The best order of 5 unequal parallel dipoles in a linear harmonic trap

5 classical particles move on the x axis: 2 of kind A (moment q = 2, trap energy 0.5x²), 2 of kind B (moment q = 3, trap energy 0.5x²) and 1 of kind C (moment q = 6, trap energy 0.5x²). A pair at distance r adds qq′/r³. Find the order in the ground state, and enclose its energy E₀.

Bounds, including the cost of other orders, are rounded outwards (lower ones down, upper ones up), and the closest rival's energy down and its slack up. Percentages come from the printed bounds.

Clusters first. Write each trap energy as kx²/2. The k total 5, so Lagrange's identity bounds the trap energy below by Σ_pairs kk′r²/10, and each pair can be minimized alone.
pair | number | energy | best r | minimum
AA | 1 | (1/10)r² + 4/r³ | 2.268 | 0.8573
AB | 4 | (1/10)r² + 6/r³ | 2.46 | 1.0082
AC | 2 | (1/10)r² + 12/r³ | 2.825 | 1.3303
BB | 1 | (1/10)r² + 9/r³ | 2.667 | 1.1857
BC | 2 | (1/10)r² + 18/r³ | 3.064 | 1.5646
So E₀ ≥ 11.86. The sum of a triple's three such pair energies has the minimum (certified as below) AAB 3.711 (×2), AAC 4.376 (×1), BAB 4.040 (×2), BAC 4.738 (×4), BBC 5.485 (×1). Each pair lies in 3 triples, and dividing the total by 3 gives E₀ ≥ 14.77. The 5 clusters of 4, divided by 3, give 17.62.

In a fixed order each pair energy is convex in x′ − x, so it lies above its tangent at trial positions, a constant force 3qq′/r⁴. The particles then decouple. With G the net force on one from the others, minimizing kx²/2 − Gx gives E ≥ E_trial − Σ (kx − G)²/(2k) for that whole order. Take BBAAC at −3.18, −1.44, 0.02, 1.35, 3.25. For each later particle, a row gives the distance, the pair energy and the force on that particle.
B₁ | 1.74, 1.70842, 2.946 | 3.2, 0.18311, 0.172 | 4.53, 0.06454, 0.043 | 6.43, 0.06771, 0.032
B₂ | 1.46, 1.92794, 3.962 | 2.79, 0.27627, 0.297 | 4.69, 0.17448, 0.112
A₃ | 1.33, 1.70022, 3.835 | 3.23, 0.3561, 0.331
A₄ | 1.9, 1.74953, 2.762
particle | G | kx | slack
B₁ | −3.193 | −3.18 | 8.45×10⁻⁵
B₂ | −1.425 | −1.44 | 0.000113
A₃ | −0.032 | 0.02 | 0.00135
A₄ | 1.413 | 1.35 | 0.00198
C₅ | 3.237 | 3.25 | 8.45×10⁻⁵
The rows' pair energies sum to 2.02378 + 2.37869 + 2.05632 + 1.74953, and the trap adds 12.28570. The minimum for BBAAC is therefore in [20.4904, 20.4941].

trial for BBAAC | lower | upper | gap/E₀
equal spacing 1.6 from −3.2, matched to the equilibrium | 0.1 | 22 | 107%
equilibrium rounded to 0.1 | 18.5 | 20.6 | 10%
equilibrium rounded to 0.01 | 20.4904 | 20.4941 | 0.018%
equilibrium rounded to 0.001 | 20.493828 | 20.493902 | 0.00036%
Measured from the final upper bound, the cluster bounds leave 42%, 28% and 14%.

The closest rival, BAABC, taken at −3.07, −1.47, −0.14, 1.32, 3.37, has the unbalanced forces −0.025, 0.019, 0.021, −0.046, 0.022, so it can't go below its energy less its slack, 20.606 − 0.003 = 20.603. Certifying all 16 orders (up to reflection) at their equilibria, in interval arithmetic, took 0.02 s.
rank | order | spacings | E, at least
1 | BBAAC | 1.74, 1.46, 1.33, 1.90 | 20.493898
2 | BAABC | 1.60, 1.33, 1.46, 2.05 | 20.606
3 | BABAC | 1.60, 1.45, 1.46, 1.90 | 20.708
4 | ABABC | 1.58, 1.46, 1.46, 2.05 | 21.392
5 | ABBAC | 1.57, 1.59, 1.46, 1.89 | 21.54
6 | AABBC | 1.45, 1.45, 1.59, 2.05 | 21.70
7 | BAACB | 1.60, 1.33, 1.70, 2.01 | 22.24
8 | BACAB | 1.59, 1.70, 1.70, 1.59 | 22.82
9 | ACABB | 1.82, 1.71, 1.45, 1.73 | 22.92
10 | ABACB | 1.57, 1.45, 1.70, 2.00 | 23.06
11 | ACBAB | 1.81, 1.85, 1.44, 1.59 | 23.28
12 | AABCB | 1.44, 1.44, 1.85, 1.99 | 23.47
13 | ABCAB | 1.56, 1.84, 1.69, 1.59 | 23.79
14 | AACBB | 1.44, 1.68, 1.85, 1.72 | 23.84
15 | ABBCA | 1.56, 1.58, 1.85, 1.81 | 24.16
16 | ABCBA | 1.55, 1.84, 1.84, 1.55 | 24.77
The first equilibrium's energy is at most 20.493899. So 20.493898 ≤ E₀ ≤ 20.493899, and the ground state is BBAAC. Any inequivalent order costs at least 0.11 more, about 0.54% of E₀.